Density-matrix bounds for KSe as its bond stretches, (5e, 7o)

The bond length is set to r = 2.5, 2.96, 3.6, 4.3, 5, 5.9 and 7.4 Å. At each point H is the Coulomb Hamiltonian of 5 electrons in the 7 natural orbitals of a ²B₁ CASSCF/def2-SVP solution, with 24 inner orbitals (13 a₁, 1 a₂, 5 b₁, 5 b₂) kept full. This finite model is defined by its integrals in double precision, and its lower bounds say nothing about the continuum.

Orbitals at 2.96 Å (C2v labels; main atomic weights; outer means beyond the valence shells):
1 (b₂): Se 4pπ
2 (a₁): σ on Se; Se 4p 78%, Se 4s 20%
3 (b₁): Se 4pπ
4 (b₂): outer Se dπ
5 (a₁): outer Se d
6 (b₁): outer Se dπ
7 (a₁): outer Se d

E(r) is H's lowest doublet eigenvalue, in millihartree (mEh) from −2998.656 hartree. The correlation energy will mean its depth below Φ, the high-spin determinant of these orbitals with most weight in that state. How do the lower bounds hold up along this path, and what do they prove about its shape?

Energy bounds are rounded outwards (lower ones down, upper ones up). The gaps and percentages that follow come from the printed numbers.

⟨H⟩ is linear in the one- and two-electron density matrices (the moments), so its minimum under conditions that every state obeys is a lower bound, here certified in interval arithmetic. The minimizing moments are called the optimum. With annihilators a, occupations n = a†a and their total N, ⟨B†B⟩ ≥ 0 for any linear combination B of monomials aa (D), a†a† (Q) or a†a (G). For aaa (T1) or a†aa (T2), the three-electron terms cancel in ⟨B†B + BB†⟩ ≥ 0. With S_z = S = 1/2, the sum rules are ⟨X(N↑ − 3)⟩ = ⟨X(N↓ − 2)⟩ = ⟨XS₊⟩ = 0 for X = 1 or a†a.

Full CI gives the trial state Ψ (²B₁), which is numerically exact, so the gaps below are the lower bounds' own slack.
r | natural occupations | weight of Φ | correlation energy | E ≤
2.5 Å | 1.98 1.97 1.00 0.02 0.01 0.01 0.01 | 0.97 | 41.7 | −7.284
2.96 Å | 1.98 1.97 1.00 0.02 0.01 0.01 0.01 | 0.97 | 41.8 | −41.957
3.6 Å | 1.98 1.97 1.00 0.02 0.01 0.01 0.01 | 0.97 | 41.6 | −29.262
4.3 Å | 1.98 1.97 1.00 0.02 0.01 0.01 0.01 | 0.97 | 41.0 | −3.101
5 Å | 1.98 1.97 1.00 0.02 0.01 0.01 0.01 | 0.97 | 40.3 | 21.004
5.9 Å | 1.98 1.97 1.00 0.02 0.01 0.01 0.01 | 0.98 | 39.6 | 45.281
7.4 Å | 1.98 1.97 1.00 0.02 0.01 0.01 0.01 | 0.97 | 39.3 | 69.190

Lower bounds, with each gap as a share of the correlation energy:
r | DQ | DQG | DQG+T1 | DQG+T1+T2
2.5 Å | −135.9 (308%) | −14.80 (18%) | −11.77 (11%) | −7.377 (0.22%)
2.96 Å | −170.3 (307%) | −49.59 (18%) | −46.47 (11%) | −42.044 (0.21%)
3.6 Å | −156.9 (307%) | −37.03 (19%) | −33.87 (11%) | −29.345 (0.20%)
4.3 Å | −128.1 (305%) | −10.99 (19%) | −7.82 (12%) | −3.183 (0.20%)
5 Å | −101.1 (303%) | 13.11 (20%) | 16.27 (12%) | 20.922 (0.20%)
5.9 Å | −74.2 (302%) | 37.45 (20%) | 40.60 (12%) | 45.202 (0.20%)
7.4 Å | −47.7 (297%) | 61.40 (20%) | 64.58 (12%) | 69.115 (0.19%)
mean seconds | 0.08 | 0.2 | 0.3 | 2.3

Next is the DQG optimum, uncertified. An eigenvalue is the least value of a condition's mean square over B with coefficients of norm 1 (– if above −10⁻⁵). At every point another doublet is so close that the optimum may resemble a mixture of states.
r | DQG gap | largest difference from Ψ's occupations | T1 eigenvalue | T2 eigenvalue | gap closed by T1
2.5 Å | 7.516 | 0.38 | −0.0046 | −0.0067 | 40%
2.96 Å | 7.633 | 0.38 | −0.0045 | −0.0068 | 41%
3.6 Å | 7.768 | 0.38 | −0.0040 | −0.0066 | 41%
4.3 Å | 7.889 | 0.39 | −0.0037 | −0.0064 | 40%
5 Å | 7.894 | 0.40 | −0.0036 | −0.0063 | 40%
5.9 Å | 7.831 | 0.40 | −0.0035 | −0.0063 | 40%
7.4 Å | 7.79 | 0.38 | −0.0035 | −0.0064 | 41%

At 2.96 Å, Ψ has the leading weights |2210000⟩ 0.973, |1111100⟩ 0.0044, |0212000⟩ 0.0022 (digits are occupations of that point's natural orbitals, in order). The DQG optimum violates T1, for example on orbitals 3 [Se 4pπ], 6 [outer Se dπ] and 7 [outer Se d]. For B = a₇↑a₆↑a₃↑ (braces are anticommutators), {B†, B} = n₃↑n₆↑n₇↑ + (1−n₃↑)(1−n₆↑)(1−n₇↑) = 1 − n₃↑ − n₆↑ − n₇↑ + n₃↑n₆↑ + n₃↑n₇↑ + n₆↑n₇↑ has the mean 0.0001 in Ψ, but −0.0016 in that optimum. Alone, this inequality gives E ≥ −49.52, closing 0.9% of the gap.

That optimum also violates T2, for example on orbitals 1, 3 [Se 4pπ], 4, 6 [outer Se dπ] and 7 [outer Se d]. Take B₁ = a†₁↓a₇↑a₆↑ and B₂ = a†₄↓a₇↑a₃↑.
rounded mean of | Ψ | DQG
{B₁†, B₁} = (1−n₁↓)n₆↑n₇↑ + n₁↓(1−n₆↑)(1−n₇↑) = n₁↓ − n₁↓n₆↑ − n₁↓n₇↑ + n₆↑n₇↑ | 0.9802 | 0.6113
{B₂†, B₂} = n₃↑(1−n₄↓)n₇↑ + (1−n₃↑)n₄↓(1−n₇↑) | 0.0031 | 0.0007
{B₁†, B₂} = −[n₇↑ + (1−n₇↑)]a†₄↓a†₆↑a₃↑a₁↓ = −a†₄↓a†₆↑a₃↑a₁↓ | 0.0304 | 0.0356
In the last column the cross term's size exceeds the Cauchy–Schwarz limit √(0.6113×0.0007) = 0.0207. For B = B₁ − 12B₂, ⟨B†B + BB†⟩ = 0.6113 + 144×0.0007 − 24×0.0356 = −0.1423, against 0.6970 in Ψ. Alone, this 2×2 block gives E ≥ −49.56, closing 0.4% of the gap.

At 5 Å, where the DQG gap is largest in mEh, Ψ has the leading weights |2210000⟩ 0.975, |1111100⟩ 0.0040, |2012000⟩ 0.0037. The DQG optimum violates T1, for example on orbitals 1, 3 [Se 4pπ] and 6 [outer Se d]. For B = a₆↑a₃↑a₁↑, {B†, B} = n₁↑n₃↑n₆↑ + (1−n₁↑)(1−n₃↑)(1−n₆↑) = 1 − n₁↑ − n₃↑ − n₆↑ + n₁↑n₃↑ + n₁↑n₆↑ + n₃↑n₆↑ has the mean 0.0014 in Ψ, but −0.0012 in that optimum. Alone, this inequality gives E ≥ 13.19, closing 1.0% of the gap.

That optimum also violates T2, for example on orbitals 1, 3 [Se 4pπ] and 6 [outer Se d]. Take B₁ = a†₆↓a₃↑a₁↑, B₂ = a†₃↓a₆↑a₁↑ and B₃ = a†₁↓a₆↑a₃↑.
rounded mean of | Ψ | DQG
{B₁†, B₁} = n₁↑n₃↑(1−n₆↓) + (1−n₁↑)(1−n₃↑)n₆↓ = n₆↓ + n₁↑n₃↑ − n₁↑n₆↓ − n₃↑n₆↓ | 0.9851 | 0.9855
{B₂†, B₂} = n₁↑(1−n₃↓)n₆↑ + (1−n₁↑)n₃↓(1−n₆↑) | 0.0021 | 0.0018
{B₃†, B₃} = (1−n₁↓)n₃↑n₆↑ + n₁↓(1−n₃↑)(1−n₆↑) | 0.0046 | 0.0010
{B₁†, B₂} = −[n₁↑ + (1−n₁↑)]a†₃↑a†₃↓a₆↓a₆↑ = −a†₃↑a†₃↓a₆↓a₆↑ | 0.0001 | 0.0334
{B₁†, B₃} = [n₃↑ + (1−n₃↑)]a†₁↑a†₁↓a₆↓a₆↑ = a†₁↑a†₁↓a₆↓a₆↑ | −0.0374 | −0.0254
{B₂†, B₃} = −[n₆↑ + (1−n₆↑)]a†₁↑a†₁↓a₃↓a₃↑ = −a†₁↑a†₁↓a₃↓a₃↑ | 0.0000 | 0.0016
For B = B₁ − 10B₂ + 11B₃, the last column gives ⟨B†B + BB†⟩ = 0.9855 + 100×0.0018 + 121×0.0010 − 20×0.0334 − 22×0.0254 − 220×0.0016 = −0.2923, against 0.9269 in Ψ. Alone, this 3×3 block gives E ≥ 13.19, closing 1.0% of the gap.

At 7.4 Å, Ψ has the leading weights |2210000⟩ 0.975, |2012000⟩ 0.0040, |1111100⟩ 0.0037. The DQG optimum violates T1, for example on orbitals 3 [Se 4pπ], 4 [outer σ], 6 [outer Se d] and 7 [outer Se dπ]. Take B₁ = a₇↑a₄↑a₃↑ and B₂ = a₇↑a₆↑a₃↑.
rounded mean of | Ψ | DQG
{B₁†, B₁} = n₃↑n₄↑n₇↑ + (1−n₃↑)(1−n₄↑)(1−n₇↑) = 1 − n₃↑ − n₄↑ − n₇↑ + n₃↑n₄↑ + n₃↑n₇↑ + n₄↑n₇↑ | 0.0016 | 0.0032
{B₂†, B₂} = n₃↑n₆↑n₇↑ + (1−n₃↑)(1−n₆↑)(1−n₇↑) | 0.0001 | −0.0005
{B₁†, B₂} = [n₃↑n₇↑ − (1−n₃↑)(1−n₇↑)]a†₄↑a₆↑ = −(1 − n₃↑ − n₇↑)a†₄↑a₆↑ | 0.0002 | 0.0025
The last column's −0.0005 for B₂ is already impossible, and the cross term makes it worse. For B = B₁ − B₂, ⟨B†B + BB†⟩ = 0.0032 − 0.0005 − 2×0.0025 = −0.0023, against 0.0013 in Ψ. Alone, this 2×2 block, the better of two tried, gives E ≥ 61.56, closing 2.1% of the gap.

One point's lower bound and another's upper bound enclose E(7.4 Å) − E(2.96 Å), which the trial energies put at 111.147.
conditions | at least | at most | width over that
DQG | 61.40 − (−41.957) = 103.357 | 69.190 − (−49.59) = 118.78 | 14%
DQG+T1 | 64.58 − (−41.957) = 106.537 | 69.190 − (−46.47) = 115.66 | 8.2%
DQG+T1+T2 | 69.115 − (−41.957) = 111.072 | 69.190 − (−42.044) = 111.234 | 0.15%
DQG proves that 2.96 Å is the lowest of these points in this orbital space, whereas DQ cannot rule out 2.5 Å, 3.6 Å, 4.3 Å, 5 Å, 5.9 Å or 7.4 Å.